Moments of a positive wave function for a quartic-plus-sextic potential in three dimensions

(a) A particle in three dimensions has H = −∇² + V with V = r⁶/4 + 2r⁴ (ħ²/2m = 1). E₀ is its lowest energy. Enclose E₀ by the method of Handy and Bessis, with no trial state.
(b) E₀ is its lowest energy with angular momentum ℓ = 1. The rest is as in (a).
(c) E₀ is its lowest energy with angular momentum ℓ = 2. The rest is as in (a).

Bounds are rounded outwards (lower ones down, upper ones up). Gaps and percentages come from the rounded numbers as printed.

(a) The ground state has no node, so work among radial states. Here ∇²ψ = ψ″ + 2ψ′/r, with weight r².

The lowest eigenfunction ψ is positive, so μₙ = (r²ⁿ e^(−r⁴/8 − r²), ψ) are moments of a positive measure; set μ₀ = 1. Moving H onto the test function gives Eμₙ = (H(r²ⁿ e^(−r⁴/8 − r²)), ψ), which fixes each next moment.

Eμ₀ = 6μ₀ − 3μ₁/2 gives μ₁ = (12 − 2E)/3. Now μ₁ ≥ 0, that is E ≤ 6.

Eμ₁ = −6μ₀ + 14μ₁ + μ₂/2 gives μ₂ = (−4E² + 80E − 300)/3. By Cauchy–Schwarz, μ₀μ₂ − μ₁² ≥ 0, that is −4E² + 72E − 261 ≥ 0. Its real zeros are near 5.03137 and 13.0. It is negative for E ≤ 5.031, so E₀ > 5.031.

Eμ₂ = −20μ₁ + 22μ₂ + 5μ₃/2 gives μ₃ = (−8E³ + 336E² − 4200E + 13680)/15. By Cauchy–Schwarz, μ₁μ₃ − μ₂² ≥ 0, that is −4E⁴ + 152E³ − 1973E² + 10140E − 17865 ≥ 0. Its real zeros are near 4.39, 5.048977, 12.7 and 15.8. It is negative on [5.049, 6], so E₀ < 5.049.

Eμ₃ = −42μ₂ + 30μ₃ + 9μ₄/2 gives μ₄ = (−16E⁴ + 1152E³ − 30240E² + 312960E − 946800)/135. By Cauchy–Schwarz, μ₂μ₄ − μ₃² ≥ 0, that is −4E⁶ + 296E⁵ − 8301E⁴ + 113880E³ − 812760E² + 2907000E − 4126275 ≥ 0. Its real zeros are near 5.047082, 13.2, 15.8 and 28.5. It is negative on [5.031, 5.047], so E₀ > 5.047.

So 5.04700 ≤ E₀ ≤ 5.04900, a gap of 0.040% of the zero-point energy. Numerically (uncertified) E₀ ≈ 5.047340. On the same scale the lower bounds 5.03100 and 5.04700 miss it by 0.32% and 0.0067%, and the upper bounds 6.00000 and 5.04900 by 19% and 0.033%.

(b) Writing ψ = rYf(r), with Y a spherical harmonic, makes f a radial function in 5 dimensions, with ∇²f = f″ + 4f′/r and weight r⁴.

The lowest eigenfunction f is positive, so μₙ = (r²ⁿ e^(−r⁴/8 − r²), f) are moments of a positive measure; set μ₀ = 1. Moving H onto the test function gives Eμₙ = (H(r²ⁿ e^(−r⁴/8 − r²)), f), which fixes each next moment.

Eμ₀ = 10μ₀ − μ₁/2 gives μ₁ = 20 − 2E. Now μ₁ ≥ 0, that is E ≤ 10.

Eμ₁ = −10μ₀ + 18μ₁ + 3μ₂/2 gives μ₂ = (−4E² + 112E − 700)/3. By Cauchy–Schwarz, μ₀μ₂ − μ₁² ≥ 0, that is −4E² + 88E − 475 ≥ 0. Its real zeros are near 9.50000 and 12.5. It is negative for E ≤ 9.499, so E₀ > 9.499.

Eμ₂ = −28μ₁ + 26μ₂ + 7μ₃/2 gives μ₃ = (−8E³ + 432E² − 7560E + 39760)/21. By Cauchy–Schwarz, μ₁μ₃ − μ₂² ≥ 0, that is −4E⁴ + 200E³ − 3483E² + 25340E − 65275 ≥ 0. Its real zeros are near 6.44, 9.522286, 12.2 and 21.9. It is negative on [9.5223, 10], so E₀ < 9.5223.

So 9.4990 ≤ E₀ ≤ 9.5223, a gap of 0.24% of the height above the bottom of the well. Numerically (uncertified) E₀ ≈ 9.51897. On the same scale the lower bound misses it by 0.21%, and the upper bounds 10.0000 and 9.5223 by 5.1% and 0.035%.

(c) Writing ψ = r²Yf(r), with Y a spherical harmonic, makes f a radial function in 7 dimensions, with ∇²f = f″ + 6f′/r and weight r⁶.

Eμ₀ = 14μ₀ + μ₁/2 gives μ₁ = 2E − 28. Now μ₁ ≥ 0, that is E ≥ 14.

Eμ₁ = −14μ₀ + 22μ₁ + 5μ₂/2 gives μ₂ = (4E² − 144E + 1260)/5. By Cauchy–Schwarz, μ₀μ₂ − μ₁² ≥ 0, that is −4E² + 104E − 665 ≥ 0. Its real zeros are near 11.3 and 14.65831. It is negative for E ≥ 14.659, so E₀ < 14.659.

Eμ₂ = −36μ₁ + 30μ₂ + 9μ₃/2 gives μ₃ = (8E³ − 528E² + 11880E − 85680)/45. By Cauchy–Schwarz, μ₁μ₃ − μ₂² ≥ 0, that is −4E⁴ + 248E³ − 5289E² + 46620E − 143325 ≥ 0. Its real zeros are near 7.21, 12.1, 14.615484 and 28.1. It is negative on [14, 14.6154], so E₀ > 14.6154.

So 14.6154 ≤ E₀ ≤ 14.6590, a gap of 0.30% of the height above the bottom of the well. Numerically (uncertified) E₀ ≈ 14.62444. On the same scale the lower bounds 14.0000 and 14.6154 miss it by 4.3% and 0.062%, and the upper by 0.24%.